N-representability conditions beyond T1 and T2: 7 electrons in 6 orbitals of the isocyanato radical with its N–C bond stretched to 1.70 Å

The isocyanato radical (CNO, SMILES [N]=C=O), with its N–C bond stretched from 1.20 to 1.70 Å. It lies along z. Bond lengths in Å: C–O 1.16. We keep 7 electrons in 6 localized ROHF/def2-SVP orbitals of the doublet, and freeze the other 14. Filled in the mean field: 1 = σ(N–C), 2 = s(N), 3 = px(N). Half filled: 4 = py(N). Empty: 5 = πx*(C–O), 6 = σ*(N–C).

H = Σ h_pq E_pq + ½ Σ (pq|rs)(E_pq E_rs − δ_qr E_ps), where E_pq = a_p†a_q + b_p†b_q, and a and b annihilate up and down electrons. Our bounds are for this finite model, defined by these rounded integrals, with h_pq = h_qp, (pq|rs) = (qp|rs) = (rs|pq) and all others zero. All energies are in millihartree.
h11 = −3427, h22 = −4018, h33 = −3502, h44 = −3587, h55 = −2236, h66 = −3480, h12 = −278, h16 = −466, h26 = −142, h35 = 363
(11|11) = 641, (11|22) = 403, (11|33) = 425, (11|44) = 421, (11|55) = 484, (11|66) = 537, (22|22) = 695, (22|33) = 609, (22|44) = 637, (22|55) = 295, (22|66) = 616, (33|33) = 602, (33|44) = 566, (33|55) = 323, (33|66) = 571, (44|44) = 653, (44|55) = 306, (44|66) = 590, (55|55) = 537, (55|66) = 387, (66|66) = 681
(12|12) = 24, (13|13) = 24, (14|14) = 18, (15|15) = 53, (16|16) = 129, (23|23) = 116, (24|24) = 124, (25|25) = 15, (26|26) = 100, (34|34) = 30, (35|35) = 56, (36|36) = 30, (45|45) = 4, (46|46) = 32, (56|56) = 23
(11|12) = 31, (11|16) = −67, (11|26) = 79, (11|35) = 24, (22|12) = 3, (22|16) = 138, (22|26) = −33, (22|35) = −118, (33|12) = 24, (33|16) = 103, (33|26) = 21, (33|35) = −101, (44|12) = 25, (44|16) = 118, (44|26) = 19, (44|35) = −95, (55|12) = 3, (55|16) = −90, (55|26) = 44, (55|35) = 57, (66|12) = 32, (66|16) = 93, (66|26) = 44, (66|35) = −70
(12|16) = 17, (12|26) = 45, (12|35) = −4, (13|15) = 23, (13|23) = 20, (13|25) = −7, (13|36) = 14, (13|56) = −19, (14|24) = 19, (14|46) = 17, (15|23) = 8, (15|25) = −8, (15|36) = −10, (15|56) = −31, (16|26) = −5, (16|35) = −67, (23|25) = −40, (23|36) = 18, (23|56) = −8, (24|46) = 19, (25|36) = −4, (25|56) = 6, (26|35) = 12, (34|45) = −9, (36|56) = −5

We want a narrow window on the energy E of the lowest doublet. What should we reach for if even the three-index conditions T1 and T2 aren't enough? The variational 2-RDM (two-electron reduced density matrix) lower bound, or bootstrap, is a semidefinite program. Its unknowns are the one- and two-body moments (expectation values), and it minimizes ⟨H⟩ under conditions that the true state meets. The moments that it finds, the minimizer, need not be those of any state. They can be taken real, and averaged over spin rotations and the changes of orbitals' signs that leave H unchanged. For an open shell, averaging over rotations makes the program smaller but the bound weaker. We start with the sum rules ⟨N⟩ = 7, ⟨E_pq N⟩ = 7⟨E_pq⟩ and ⟨S²⟩ = ¾, and with ⟨O†O⟩ ≥ 0 for every O that removes two electrons (the P condition), adds two (Q) or moves one (G). Once we have added the three-index conditions, we set a target for the gap. At each step we try several further conditions, and keep the cheapest that meets the target, or else the cheapest that gains at least nine tenths as much as the best.

For orbital 1, say, n1 = E11, m1 = 2 − n1, q1 = n1 − 1, S1 is its spin, and z1, s1 and d1 project on zero, single and double occupation. A configuration lists the number of electrons in each orbital. The upper bound comes from a trial state, here the lowest doublet eigenvector, at −15101.102. Its main configurations, with their weights rounded down, are 222100 89.1%, 221110 3.9%, 121111 3.6%, 022102 0.67%, 122101 0.64%, 220120 0.58%. Numbers are computed in floating point unless they are called proved. Proved bounds are rounded outwards. Unproved energies and gains can be off by 1 in their last digit, as we round them so that they add up. Working uses the printed numbers, an expectation value given without working uses the unrounded moments, and a 0 may be a small number rounded.

P, Q and G give −15114.336, which leaves a gap of 13.234. We show a few of the moments, rounded, in units of 10⁻³. We mostly pick ones that differ a lot from the trial state's, or that a test below depends on.
moment | meaning | trial state | minimizer
q4 | excess electrons in py(N) | 0 | 47
s4 | py(N) singly occupied | 1000 | 952
z1 | σ(N–C) empty | 9 | 17
m2q4 | holes in s(N) times excess electrons in py(N) | 0 | 13
S1·S3 | spin correlation of σ(N–C) and px(N) | −12 | −27
E61 | an electron from σ(N–C) to σ*(N–C) | 130 | 132
E61E53 | electrons from σ(N–C) to σ*(N–C) and from px(N) to πx*(C–O) | 329 | 376
Against the trial state, the minimizer changes the terms of H that move no electrons by +12.56. Among the others, it saves most on moving two electrons from σ(N–C) and px(N) to πx*(C–O) and σ*(N–C) (−6.99), then an electron from σ(N–C) to σ*(N–C) (−5.98), then a pair from σ(N–C) to σ*(N–C) (−4.34).

Erdahl's T1 condition is ⟨O†O + OO†⟩ ≥ 0 for any sum O of products of three annihilators. The three-body terms cancel. T2 is like T1, but for products of a creator followed by two annihilators. The negative eigenvalues of the whole T1 matrix, over spin orbitals, add up to −280 in those units, with most weight on products of the orbitals 156 (13%), 146 (12%), 135 (10%) and 346 (9%). Those of T2 add up to −1159, led by 3†16 (5%), 3†15 (5%), 4†15 (5%) and 1†16 (4%).

To find the numbered tests, we scan thousands of simple inequalities at the minimizer, and pick a few that it breaks, favouring short ones with a large estimated gain. For contrast, we sometimes add one that it meets.

(1) The spin of σ(N–C) can't pair fully with px(N) and σ*(N–C) at once. They have spin j ≤ 1, and its product with a spin ½ is at least −(j + 1)/2. So S1·(S3 + S6) ≥ −s1.
⟨s1 + S1·S3 + S1·S6⟩ = 42 + (−27) + (−29) = −14, which is impossible. The trial state gives 5.8.

(2) An odd number of electrons in s(N) and σ*(N–C) leaves a net spin. With Y = m2 − 2 q4 − n6 + 1 and T = S2 + S6, Y + 2Tz is odd, so its square is at least 1, and averaging over rotations gives 3Y² + 4T² ≥ 3.
⟨Y²⟩ = ⟨5 + 3 m2 − 4 q4 − n6 + 2 z2 − 4 s4 + 2 d6 − 4 m2q4 − 2 m2n6 + 4 q4n6⟩ = 5000 + 3(19) − 4(47) − 91 + 2(8) − 4(952) + 2(20) − 4(13) − 2(33) + 4(−5) = 888
⟨T²⟩ = ⟨¾ s2 + ¾ s6 + 2 S2·S6⟩ = ¾(4) + ¾(51) + 2(−3) ≈ 35
⟨3Y² + 4T² − 3⟩ = 3(888) + 4(35) − 3000 = −196, which is impossible. The trial state gives 10.4.

T2′ extends T2 by letting each of its two squares add its own single annihilators, on any of the same orbitals, to O.
Adding all of T1, which costs 2695, leaves 4.845. Adding all of T2′ as well, which costs 30201, leaves 0.879.

Step 1. Together they give −15101.981, which leaves a gap of 0.879. We set a target of 0.04. The unit is now 10⁻⁵.
moment | meaning | trial state | minimizer
q4 | excess electrons in py(N) | 0 | 425
s4 | py(N) singly occupied | 100000 | 99575
S3·S5 | spin correlation of px(N) and πx*(C–O) | −4751 | −4869
S4·S5 | spin correlation of py(N) and πx*(C–O) | −2313 | −2956
E61E53 | electrons from σ(N–C) to σ*(N–C) and from px(N) to πx*(C–O) | 32852 | 33756
Against the trial state, the minimizer changes the terms of H that move no electrons by +1.89. Among the others, it saves most on moving two electrons from σ(N–C) and px(N) to πx*(C–O) and σ*(N–C) (−1.10), then an electron from σ(N–C) to σ*(N–C) (−0.59).

(3) While πx*(C–O) holds one electron, the other orbitals have spin 0 or 1, to make ½ in all. Then S5·S = ½(S² + S5² − (S − S5)²) is ¾ or −¼. So S5·S ≥ −¼ s5.
⟨S5·S⟩ = ⟨¾ s5 + S1·S5 + S2·S5 + S3·S5 + S4·S5 + S5·S6⟩ = ¾(8213) + 834 + (−18) + (−4869) + (−2956) + (−1248) ≈ −2097
⟨¼ s5 + S5·S⟩ = ¼(8213) + (−2097) ≈ −44, which is impossible. The trial state gives 480. Mixing in 44/524 ≈ 8% of the trial state would repair it, so alone it can close at most that much of the gap.

(4) The spin of py(N) can couple to px(N) only while that holds one electron, and S3·S4 is −¾ in a singlet and ¼ in a triplet. So S3·S4 ≤ ¼ s3.
⟨¼ s3 − S3·S4⟩ = ¼(8595) − 1961 ≈ 188, so it holds. The trial state gives 468.

We can ask that a few orbitals have a positive reduced density matrix, with only the electron numbers and spins that the other orbitals can complete. Its higher moments are new unknowns, shared with any other condition on those orbitals. Three-positivity is ⟨O†O⟩ ≥ 0 for every O with terms of degree one and three, with the three-body moments as new unknowns.
A condition's cost is its number of Lagrange multipliers: one for an equation or inequality, and r(r + 1)/2 for each spin block with r rows, which makes 2034 for P, Q and G. Its least eigenvalue is that of its matrix at the current minimizer, in the moments' units, with a row for each distinct product of operators. Its gain is the rise in the bound when we add it and solve again. A density matrix has a row for each allowed state. Higher moments are chosen to make the least eigenvalue as large as possible, even where kept conditions share them.
To search for good orbitals for a type and size of condition, we find its least eigenvalue on up to 20 sets, and try those where it is lowest. Other candidates may just take the orbitals of a numbered test.
condition | cost | least eigenvalue | gain
(3) alone | 1 | – | 0.002
density matrix of {1,2,6} | 104 | −0.62 | 0.011
density matrix of {1,3,4,5} | 846 | −0.88 | 0.040
density matrix of {1,3,5,6} | 846 | −1.3 | 0.114
density matrix of {3,4,5,6} | 846 | −1.3 | 0.053
density matrices of all triples | 2080 | −0.63 | 0.012
three-positivity on {1,3,5,6} | 5732 | −15 | 0.029
three-positivity on {1,2,3,5,6} | 21330 | −54 | 0.649
three-positivity on {1,3,4,5,6} | 21330 | −73 | 0.224
We keep three-positivity on {1,2,3,5,6}, and the gap falls to 0.230.

Step 2.
moment | meaning | trial state | minimizer
q4 | excess electrons in py(N) | 0 | 358
s4 | py(N) singly occupied | 100000 | 99640
S4·S5 | spin correlation of py(N) and πx*(C–O) | −2313 | −2684
E62² | a pair from s(N) to σ*(N–C) | −11071 | −11176
E61E53 | electrons from σ(N–C) to σ*(N–C) and from px(N) to πx*(C–O) | 32852 | 32923

The Brillouin conditions are ⟨[H, E_pq]⟩ = 0, which holds in any eigenstate.
condition | cost | least eigenvalue | gain
Brillouin conditions | 15 | – | 0.000
density matrix of {4,5,6} | 104 | −0.28 | 0.002
density matrix of {1,2,4,6} | 846 | −0.35 | 0.038
density matrix of {1,3,4,5} | 846 | −0.84 | 0.067
density matrix of {3,4,5,6} | 846 | −1.1 | 0.068
three-positivity on {1,2,4,6} | 5732 | −4.7 | 0.027
three-positivity on {1,3,4,5,6} | 21330 | −44 | 0.124
three-positivity on {2,3,4,5,6} | 21330 | −8.1 | 0.035
The last addition has raised the gain of the density matrix of {1,3,4,5} from 0.040 to 0.067. We keep three-positivity on {1,3,4,5,6}, and the gap falls to 0.106.

Step 3.
moment | meaning | trial state | minimizer
q4 | excess electrons in py(N) | 0 | 113
s4 | py(N) singly occupied | 100000 | 99885
S1·S4 | spin correlation of σ(N–C) and py(N) | −789 | −878
E61 | an electron from σ(N–C) to σ*(N–C) | 12994 | 12977
E62² | a pair from s(N) to σ*(N–C) | −11071 | −11129

condition | cost | least eigenvalue | gain
density matrix of {4,5,6} | 104 | 0.01 | 0.001
density matrix of {1,2,3,5} | 846 | −0.01 | 0.009
density matrix of {1,2,4,6} | 846 | −0.14 | 0.022
density matrix of {3,4,5,6} | 846 | −0.01 | 0.011
three-positivity on {1,2,4,6} | 5732 | −1.5 | 0.010
three-positivity on {1,2,3,4,6} | 21330 | −1.8 | 0.028
three-positivity on {1,2,4,5,6} | 21330 | −1.8 | 0.017
We keep three-positivity on {1,2,3,4,6}, and the gap falls to 0.078.

Step 4.
moment | meaning | trial state | minimizer
q4 | excess electrons in py(N) | 0 | 82
s4 | py(N) singly occupied | 100000 | 99915
m3q4 | holes in px(N) times excess electrons in py(N) | 0 | 87
E61 | an electron from σ(N–C) to σ*(N–C) | 12994 | 12997
E61E53 | electrons from σ(N–C) to σ*(N–C) and from px(N) to πx*(C–O) | 32852 | 32880
Against the trial state, the minimizer changes the terms of H that move no electrons by +0.204. Among the others, it saves most on moving an electron from σ(N–C) to σ*(N–C) (−0.096), then two electrons from σ(N–C) and px(N) to πx*(C–O) and σ*(N–C) (−0.037), then an electron from px(N) to πx*(C–O) (−0.037).

condition | cost | least eigenvalue | gain
density matrix of {4,5,6} | 104 | 0.02 | 0.000
density matrix of {1,2,4,6} | 846 | −0.01 | 0.009
density matrix of {2,4,5,6} | 846 | 0.01 | 0.001
density matrix of {3,4,5,6} | 846 | 0 | 0.010
three-positivity on {1,2,4,6} | 5732 | 0.25 | 0.000
three-positivity on {1,2,4,5,6} | 21330 | 0.24 | 0.002
three-positivity on {2,3,4,5,6} | 21330 | 0.20 | 0.001
The last addition has cut the gain of three-positivity on {1,2,4,6} from 0.010 to 0.000. We keep the density matrix of {3,4,5,6}, and the gap falls to 0.068.

We stop here, at our limit of four steps.

These four additions cost 64836, and fall short of the target. Leaving out each addition in turn would lose 0.477, 0.067, 0.027 and 0.010. With our additions but without T2′, the gap would be 0.092. For the member of the multiplet with Sz = S, which S₊ annihilates, instead of the average over rotations, P, Q, G, T1 and T2′ alone would leave 0.235.

For the conditions that we kept, the Lagrange multipliers write H as a constant plus terms with nonnegative expectation values (a sum-of-squares certificate, too long to print). Rounding them and the trial state, checking in exact arithmetic and rounding the result outwards proves −15101.170 ≤ E ≤ −15101.101.
Evaluating the certificate in the trial state shows where the remaining gap is, rounded so as to add up: 0.015 in all of T2′, 0.019 in three-positivity on {1,2,3,5,6}, 0.014 in three-positivity on {1,3,4,5,6}, 0.015 in three-positivity on {1,2,3,4,6} and 0.005 in the density matrix of {3,4,5,6}. The other conditions have under 0.001 each.